An off-centre donor in a flat parabolic wire and a perpendicular magnetic field

The confinement has ω_x = 1, and B = 1 lies along z. In effective atomic units and without spin, H = ½(p + A)² + ½(x − 1)² − 1/r, with A = (0, x). Enclose E, the lowest level, in the 2D continuum.

Bounds, including intermediate ones, are rounded outwards (lower ones down, upper ones up). Gaps and percentages come from the printed numbers.

Expanded, H = H₀ − 1/r with H₀ = ½p² + x² − x + x p_y + 0.5. Its normal modes have Ω⁴ − 2Ω² = 0, or Ω = 0 and 1.4142. So its spectrum starts at E₀ ≈ 0.7071.

By the diamagnetic inequality, 0.49(p + A)² − 1/r ≥ −2/0.98. The rest of H is at least 0.071, so E ≥ −1.970. Giving 0.195p² to the attraction puts its level n = 1/2 at −2/0.39. Then H₀ − 0.195p² has Ω⁴ − 1.22Ω² = 0, or Ω = 0 and 1.1045; and a classical minimum of −39/44, so it's at least −0.335. Together, E ≥ −5.464. From above, the trial function e^(−λr) with n, m = 1/2, 0 has ⟨H⟩ = 0.5λ² − 2λ + 0.5 + 0.75/λ², and λ = 2.2 gives E ≤ −1.325.

To prove E ≥ ε, show that H − ε has no negative eigenvalue. For a share t of the kinetic energy, write H − ε = [t(p² + λ²)/2 − 1/r] + W. The bracket is diagonal in the Sturmians, which are Coulomb functions with the common exponent λ and ⟨1/r⟩ = 1. Its entries are tλn − 1, with n = radial nodes + |m| + ½, so only the first few are negative. If W ≥ 0, then W ≥ WP(PWP)⁻¹PW for any projector P (Aronszajn), and with P on a few Sturmians that leaves a finite matrix. For one function φ, with w = ⟨s, Wφ⟩ on each Sturmian s, the determinant changes sign, so that one negative eigenvalue is lifted, if ⟨φ, Wφ⟩ + Σw²/(tλn − 1) < 0. Sturmians left out of a table have w = 0.

Take t = 0.39, λ = 2.5 and ε = −1.67. Then H₀ − 0.195p² has Ω⁴ − 1.22Ω² = 0, or Ω = 0 and 1.10454; and a classical minimum of −39/44, so it's at least −0.33410. That is at least ε + tλ²/2 = −0.45125, so W ≥ 0. For the single Sturmian φ with n, m = 1/2, 0,
  Wφ = [0.7625/r − 0.955 + x² − x + x p_y]φ.
The table has each operator's element between s and φ at λ = 1. By scaling, w is their sum with the weights −0.955/2.5 = −0.382, 1/2.5³ = 0.064, −1/2.5² = −0.16 and 1/2.5 = 0.4, plus 0.7625 for s = φ.
s (n, m) | overlap | x² | x | x p_y | w | tλn − 1 | w²/(tλn − 1)
1/2, 0 | 1/2 | 3/8 | 0 | 0 | 0.59550 | −0.5125 | −0.69194
3/2, 0 | −1/2 | −9/8 | 0 | 0 | 0.11900 | 0.4625 | 0.030618
3/2, 1 | 0 | 0 | 3√2/8 | 0 | −0.084853 | 0.4625 | 0.015568
3/2, −1 | 0 | 0 | 3√2/8 | 0 | −0.084853 | 0.4625 | 0.015568
5/2, 0 | 0 | 9/8 | 0 | 0 | 0.072000 | 1.4375 | 0.00361
5/2, 1 | 0 | 0 | −√6/8 | 0 | 0.048990 | 1.4375 | 0.00167
5/2, −1 | 0 | 0 | −√6/8 | 0 | 0.048990 | 1.4375 | 0.00167
5/2, 2 | 0 | 5√6/16 | 0 | √6/8 | 0.17146 | 1.4375 | 0.020451
5/2, −2 | 0 | 5√6/16 | 0 | −√6/8 | −0.073485 | 1.4375 | 0.00376
7/2, 0 | 0 | −3/8 | 0 | 0 | −0.024000 | 2.4125 | 2.39e-4
7/2, 2 | 0 | −√30/16 | 0 | 0 | −0.021909 | 2.4125 | 1.99e-4
7/2, −2 | 0 | −√30/16 | 0 | 0 | −0.021909 | 2.4125 | 1.99e-4
The last column and ⟨φ, Wφ⟩ = 0.59550 add up to −0.0029 < 0. That lifts the bracket's only negative entry, so E ≥ −1.67.

A mixture φ = Σ c·s does better, at t = 0.34, λ = 3 and ε = −1.57. Then H₀ − 0.17p² has Ω⁴ − 1.32Ω² = 0, or Ω = 0 and 1.148913; and a classical minimum of −0.53125, so it's at least 0.043206. That covers ε + tλ²/2 = −0.04. With ⟨X⟩ for ⟨s, Xφ⟩ at λ = 3,
  w = ⟨s, Wφ⟩ = 1.98·n·c − 2.43⟨1⟩ + ⟨x²⟩ − ⟨x⟩ + ⟨x p_y⟩.
s (n, m) | c | ⟨1⟩ | ⟨x²⟩ | ⟨x⟩ | ⟨x p_y⟩ | w | tλn − 1 | w²/(tλn − 1)
1/2, 0 | 8 | 1.500 | 0.1528 | 0 | 0 | 4.428 | −0.49 | −40.01
3/2, 0 | −1 | −1.83333 | −0.513889 | 0 | 0 | 0.9711 | 0.53 | 1.779
3/2, 1 | 0 | 0 | 0 | 0.6482 | 0 | −0.6482 | 0.53 | 0.7928
3/2, −1 | 0 | 0 | 0 | 0.6482 | 0 | −0.6482 | 0.53 | 0.7928
5/2, 0 | 0 | 0.3333 | 0.6250 | 0 | 0 | −0.1849 | 1.55 | 0.022
5/2, 1 | 0 | 0 | 0 | −0.5103 | 0 | 0.5103 | 1.55 | 0.17
5/2, −1 | 0 | 0 | 0 | −0.5103 | 0 | 0.5103 | 1.55 | 0.17
5/2, 2 | 0 | 0 | 0.3686 | 0 | 1.021 | 1.390 | 1.55 | 1.247
5/2, −2 | 0 | 0 | 0.36856 | 0 | −1.0206 | −0.6520 | 1.55 | 0.27
7/2, 0 | 0 | 0 | −0.3194 | 0 | 0 | −0.3194 | 2.57 | 0.040
7/2, 1 | 0 | 0 | 0 | 0.09623 | 0 | −0.09623 | 2.57 | 0.0036
7/2, −1 | 0 | 0 | 0 | 0.09623 | 0 | −0.09623 | 2.57 | 0.0036
7/2, 2 | 0 | 0 | −0.2409 | 0 | −0.2282 | −0.4691 | 2.57 | 0.086
7/2, −2 | 0 | 0 | −0.24090 | 0 | 0.22822 | −0.01268 | 2.57 | 6.3e-5
9/2, 0 | 0 | 0 | 0.05556 | 0 | 0 | 0.05556 | 3.59 | 8.6e-4
9/2, 2 | 0 | 0 | 0.04392 | 0 | 0 | 0.04392 | 3.59 | 5.4e-4
9/2, −2 | 0 | 0 | 0.04392 | 0 | 0 | 0.04392 | 3.59 | 5.4e-4
Here Σ cw = 34.45 and the last column sums to −34.63. Their total is negative, so E ≥ −1.57.

Now P takes all Sturmians with n ≤ N. The upper bound is Rayleigh–Ritz's in the same shells, with its own λ, and both are checked in interval arithmetic.
N | functions | λ | t | lower | upper | gap/binding | seconds, given λ
1/2 | 1 | 2.4 | 0.4 | −1.66 | −1.32 | 0.16 | 0.01
3/2 | 4 | 3 | 0.34 | −1.509 | −1.377 | 0.062 | 0.02
5/2 | 9 | 3 | 0.33 | −1.441 | −1.4203 | 0.0097 | 0.02
9/2 | 25 | 3 | 0.33 | −1.4286 | −1.42688 | 8.1e-4 | 0.02
13/2 | 49 | 3 | 0.33 | −1.42762 | −1.427433 | 8.8e-5 | 0.02
19/2 | 100 | 4 | 0.229 | −1.4274979 | −1.4274893 | 4.0e-6 | 0.07
27/2 | 196 | 4 | 0.22 | −1.42749207 | −1.42749192 | 7.0e-8 | 0.1
With E₀ ≈ 0.707106781, the binding energy obeys 2.13459870 ≤ E₀ − E ≤ 2.13459886, and relative gaps use its lower end. The earlier lower bounds fall short of the best upper one by 25% (diamagnetic inequality), 189% (shared kinetic energy), 11% (one-function projection) and 6.7% (mixture). For a host like ZnO (mass 0.27, permittivity 8) the energy unit is 115 meV, so this level lies about 245 meV below E₀ at 268 T.

Perturbation theory from −2 adds 0.6875 at first order, and −0.03882 (|m| = 0), −21/256 (|m| = 1) and −0.06763 (|m| = 2) at second order. Its total, −1.5010, is below the best lower bound by 3.4% of the binding energy.

Keeping only the lowest angular momenta, at N = 13/2 and the same λ, with t searched afresh:
max abs(m) | its weight in ψ at N = 27/2 (uncertified) | lower | upper
0 | 0.9702 | −1.56 | −1.336
1 | 0.0189 | −1.491 | −1.382
2 | 0.0102 | −1.4333 | −1.4239
3 | 4.8e-4 | −1.4301 | −1.4260
4 | 2.1e-4 | −1.42795 | −1.42727

The best Ritz function's moments (uncertified), with the first trial's in brackets, are ⟨1/r⟩ ≈ 4.06 (4.40), ⟨x²⟩ ≈ 0.179 (0.155), ⟨y²⟩ ≈ 0.176 (0.155), ⟨x⟩ ≈ 0.109 (0) and ⟨L_z⟩ ≈ −0.00900 (0).

Varying B:
B | E₀ | binding at least | at most
0.35 | 0.5297 | 1.9956 | 1.9958
0.7 | 0.6103 | 2.0598 | 2.0599
1 | 0.7071 | 2.1345 | 2.1346
1.4 | 0.8602 | 2.2480 | 2.2482

The lowest level of H + gx is concave in g, and its slope is the mean ⟨x⟩. So the chords between lower bounds at ±g and E ≤ −1.42749192 enclose that mean.
g | lower at g | lower at −g | mean ≥ | ≤
0.3 | −1.40063744 | −1.46670038 | 0.089 | 0.131
0.03 | −1.42429664 | −1.43080940 | 0.1065 | 0.1106
0.003 | −1.42716709 | −1.42781827 | 0.10827 | 0.10879